Cluster expansion of a lattice gas on the triangular bilayer: how to share the energy among clusters

The infinite triangular bilayer consists of the integer points (x, y, z) with z = 0 or 1, with metric R² = x² + xy + y² + z². Each site has an occupation n = 0 or 1, and H = Σ V nᵢnⱼ + Σ W nᵢnⱼnₖ − Σ μ nᵢ, counting each pair once, with couplings labelled by symmetry class. W₁ acts on every image of the equilateral triangle (0,0,0), (1,0,0), (0,1,0) (2 per site). W₂ acts on every image of the right triangle (0,0,0), (1,0,0), (0,0,1) (6 per site).

class | R² | example | pairs per site
1 | 1 | (0,0,0) to (1,0,0), Δz = 0 | 3
1′ | 1 | (0,0,0) to (0,0,1), Δz = ±1 | 1/2
3 | 3 | (0,0,0) to (1,1,0) | 3

Bound the ground-state energy per site, E₀, for (V₁, V₁′, V₃, W₁, W₂, μ) = (12, 7, 1, 1, −3, 28), (3, 1, 1, −1, 1, 7) and (6, −2, 4, −1, 1, 13).

With spatial averages θ = ⟨n⟩, P = ⟨nᵢnⱼ⟩ and T = ⟨nᵢnⱼnₖ⟩, the energy per site is E = 3V₁P₁ + (1/2)V₁′P₁′ + 3V₃P₃ + 2W₁T₁ + 6W₂T₂ − μθ. If a cluster's energy ε averages to E over its symmetry images, then E₀ ≥ min ε. Equal shares divide each coefficient by the number of such terms in the cluster. Optimized shares, from a linear program, move weight between terms that are congruent under the lattice's symmetries. Consistent marginals also allow differences of congruent products that are not in H, which average to zero too. Every bound is checked exactly on all states. The clusters need not be nested, and a site's letter also stands for its value.

sites | cluster | terms in θ, P₁, P₁′, P₃, T₁, T₂ | states up to symmetry
8 | a (0,−1,0), b (1,−1,0), c (−1,0,0), d (0,0,0), e (1,0,0), f (−1,1,0), g (0,1,0), k (0,0,1) | 8, 12, 1, 6, 6, 6 | 52
10 | a (0,0,0), b (1,0,0), c (2,0,0), d (0,1,0), e (1,1,0), f (0,0,1), g (1,0,1), k (2,0,1), l (0,1,1), m (1,1,1) | 10, 14, 5, 4, 6, 28 | 288
14 | a (1,0,0), b (2,0,0), c (0,1,0), d (1,1,0), e (2,1,0), f (0,2,0), g (1,2,0), k (1,0,1), l (2,0,1), m (0,1,1), o (1,1,1), p (2,1,1), r (0,2,1), s (1,2,1) | 14, 24, 7, 12, 12, 48 | 904

For (12, 7, 1, 1, −3, 28), take particles only where y ≡ 0 mod 2 (4-site cell). Its moments (θ, P₁, P₁′, P₃, T₁, T₂) are (1/2, 1/6, 1/2, 1/6, 0, 1/6), so E₀ ≤ −35/4. The table gives a lowest state of each cluster under equal shares, and its lower bounds. Gaps, in brackets, are relative to the ordering energy (a uniformly random configuration’s energy minus this one’s), −43/8 + 35/4 = 27/8. An entry “same” repeats the bound to its left.

sites | lowest state | equal | optimized | marginals
8 | 01100011 | −25/2 (111%) | −53/6 (2.5%) | −35/4
10 | 1010110101 | −372/35 (56%) | −35/4 | same
14 | 01100011000110 | −21/2 (52%) | −35/4 | same

So E₀ = −35/4. On 8 sites equal shares pick 01100011, which, averaged over the cluster's symmetries, gives ⟨d⟩ = 0 but ⟨k⟩ = 1, although these are congruent. On 8 sites optimized shares still allow 00010000 (1/6), 01101100 (1/3), 01101101 (1/6) and 01110011 (1/3), which give ⟨ade⟩ = 1/6 but ⟨abc⟩ = 0.

For (3, 1, 1, −1, 1, 7), take particles only at (0,0,0), (1,0,1), with periods (2,0,0), (0,2,0) (8-site cell). Its moments are (1/4, 0, 0, 0, 0, 0), so E₀ ≤ −7/4. Gaps, in brackets, are relative to the ordering energy, 1/8 + 7/4 = 15/8. Consistent marginals gain nothing over optimized shares on these clusters.

sites | lowest state | equal | optimized
8 | 00101001 | −21/8 (47%) | −7/4
10 | 1010010100 | −13/5 (45%) | −7/4
14 | 00101000100010 | −2 (13%) | −7/4

So E₀ = −7/4.

For (6, −2, 4, −1, 1, 13), take particles only at (0,0,0), (0,0,1), with periods (2,0,0), (0,2,0) (8-site cell). Its moments are (1/4, 0, 1/4, 0, 0, 0), so E₀ ≤ −7/2. Gaps, in brackets, are relative to the ordering energy, 5/4 + 7/2 = 19/4. Consistent marginals gain nothing over optimized shares on these clusters.

sites | lowest state | equal | optimized
8 | 00101001 | −39/8 (29%) | −7/2
10 | 1010010100 | −28/5 (44%) | −7/2
14 | 00101000010100 | −4 (11%) | −7/2

So E₀ = −7/2.

The linear programs for the two largest clusters took 0.1 s on 10 sites and 0.4 s on 14 sites.